Sums of squares for the bond-alternating XXZ chain

Each cell n ∈ ℤ has two spins ½, with Pauli matrices (Xₙ, Yₙ, Zₙ) and (X′ₙ, Y′ₙ, Z′ₙ), and

H = Σₙ [XₙX′ₙ + YₙY′ₙ + ZₙZ′ₙ + 2 (X′ₙXₙ₊₁ + Y′ₙYₙ₊₁) − 1.5 Z′ₙZₙ₊₁].

Bound the ground-state energy per cell, e, by writing H as a constant plus squares.

Bounds are rounded outwards (lower ones down, upper ones up), but values after ≈ are rounded to the nearest. Gaps come from the printed numbers.

Term by term, e ≥ −8.5. Anticommuting terms do better: (Z₁Z′₁ + 2X′₁X₂)² = 5, (Y₁Y′₁ − 1.5Z′₁Z₂)² = 3.25 and (X₁X′₁ + 2Y′₁Y₂)² = 5, so e ≥ −√5 − √3.25 − √5 ≥ −6.275.

A square A†A has a nonnegative mean, and a Pauli string's lies in [−1, 1]. Write ≃ for equality once summed over translates.
A = 8 + 3Z₁Z′₁ + 6X′₁X₂ + 6Y′₁Y₂ has A†A = 145 + 48Z₁Z′₁ + 96X′₁X₂ + 96Y′₁Y₂ − 72Z′₁Z₂.
The summand of H is then ≃ (1/48) A†A − 145/48 + X₁X′₁ + Y₁Y′₁, so e ≥ −145/48 − 1 − 1 = −241/48 ≈ −5.0208.

A better choice:
B = 6 + 9X₁X′₁ − 6Y₁Y′₁ + 11Y′₁Y₂ − 5Z′₁Z₂ + 4Y₁Y₂ has B†B = 315 + 108X₁X′₁ + 16Y₁Y′₁ + 108Z₁Z′₁ + 110X′₁X₂ + 84Y′₁Y₂ − 60Z′₁Z₂ − 84Y₁Y₂.
C = 11 + 7Y₁Y′₁ + 8X′₁X₂ + 10Y′₁Y₂ − 8Z′₁Z₂ + 6Y₁Y₂ has C†C = 434 + 274Y₁Y′₁ + 336X′₁X₂ + 432Y′₁Y₂ − 336Z′₁Z₂ + 272Y₁Y₂.
The summand of H is then ≃ 0.0092 B†B + 0.00284 C†C − 4.13056 + 0.0064 X₁X′₁ + 0.07464 Y₁Y′₁ + 0.0064 Z₁Z′₁ + 0.03376 X′₁X₂ + 0.00032 Y′₁Y₂ + 0.00624 Z′₁Z₂ + 0.00032 Y₁Y₂, so e ≥ −4.25864, after subtracting the sizes of the leftover strings.

Matrix-product states of bond dimension χ give e ≤ −3.684 (χ = 2), −3.876 (χ = 4) and −3.882 (χ = 8 to 32). From its unrounded means, the best has ⟨B†B⟩ = 30.8 and ⟨C†C⟩ = 17. With their weights these contribute 0.283 + 0.048 = 0.331 to its excess of about 0.377 over −4.25864, and the leftover strings the rest. The best product state found has −3.000, which puts the correlation energy at about 0.882. Gaps to −3.882 below are fractions of that.

A semidefinite program finds the best squares built from all strings, of limited length, in a window of sites (ordered 1, 1′, 2, …), with leftover terms of H bounded by their size:

most factors | most sites spanned | window | strings | e ≥ | gap | time
1 | 1 | 4 | 13 | −8.5 | 524% | 0.01 s
1 | 1 | 12 | 37 | −8.5 | 524% | 0.01 s
2 | 2 | 4 | 40 | −4.216 | 38% | 0.01 s
2 | 2 | 10 | 112 | −3.976 | 11% | 0.05 s
2 | 3 | 6 | 100 | −4.014 | 15% | 0.04 s
3 | 3 | 4 | 112 | −4.216 | 38% | 0.03 s
3 | 3 | 6 | 208 | −3.989 | 12% | 0.2 s
2 | 3 | 10 | 184 | −3.943 | 6.9% | 0.4 s
3 | 3 | 8 | 304 | −3.926 | 5.0% | 1 s
3 | 4 | 6 | 397 | −3.989 | 12% | 0.5 s
4 | 4 | 6 | 640 | −3.989 | 12% | 2 s

So −3.926 ≤ e ≤ −3.882. The lower bound comes from the row (3, 3, 8), by a separate certificate that is not printed. The row (2, 2, 10) falls from −3.976 to −3.994 when the squares may not use Y′ₙ anywhere, −3.994 without Yₙ, −3.994 without Xₙ, −3.994 without X′ₙ, −3.990 without Z′ₙ, −3.990 without Zₙ, −3.984 without YₙZ′ₙ and −3.984 without ZₙX′ₙ. Other strings, which it uses no more than these, were not tested.

uncertified mean | best row's optimum | trial state
XₙX′ₙ | −0.830 | −0.836
YₙY′ₙ | −0.830 | −0.836
ZₙZ′ₙ | −0.700 | −0.733
X′ₙXₙ₊₁ | −0.381 | −0.340
Y′ₙYₙ₊₁ | −0.381 | −0.340
Z′ₙZₙ₊₁ | 0.029 | 0.077
YₙYₙ₊₁ | 0.407 | 0.366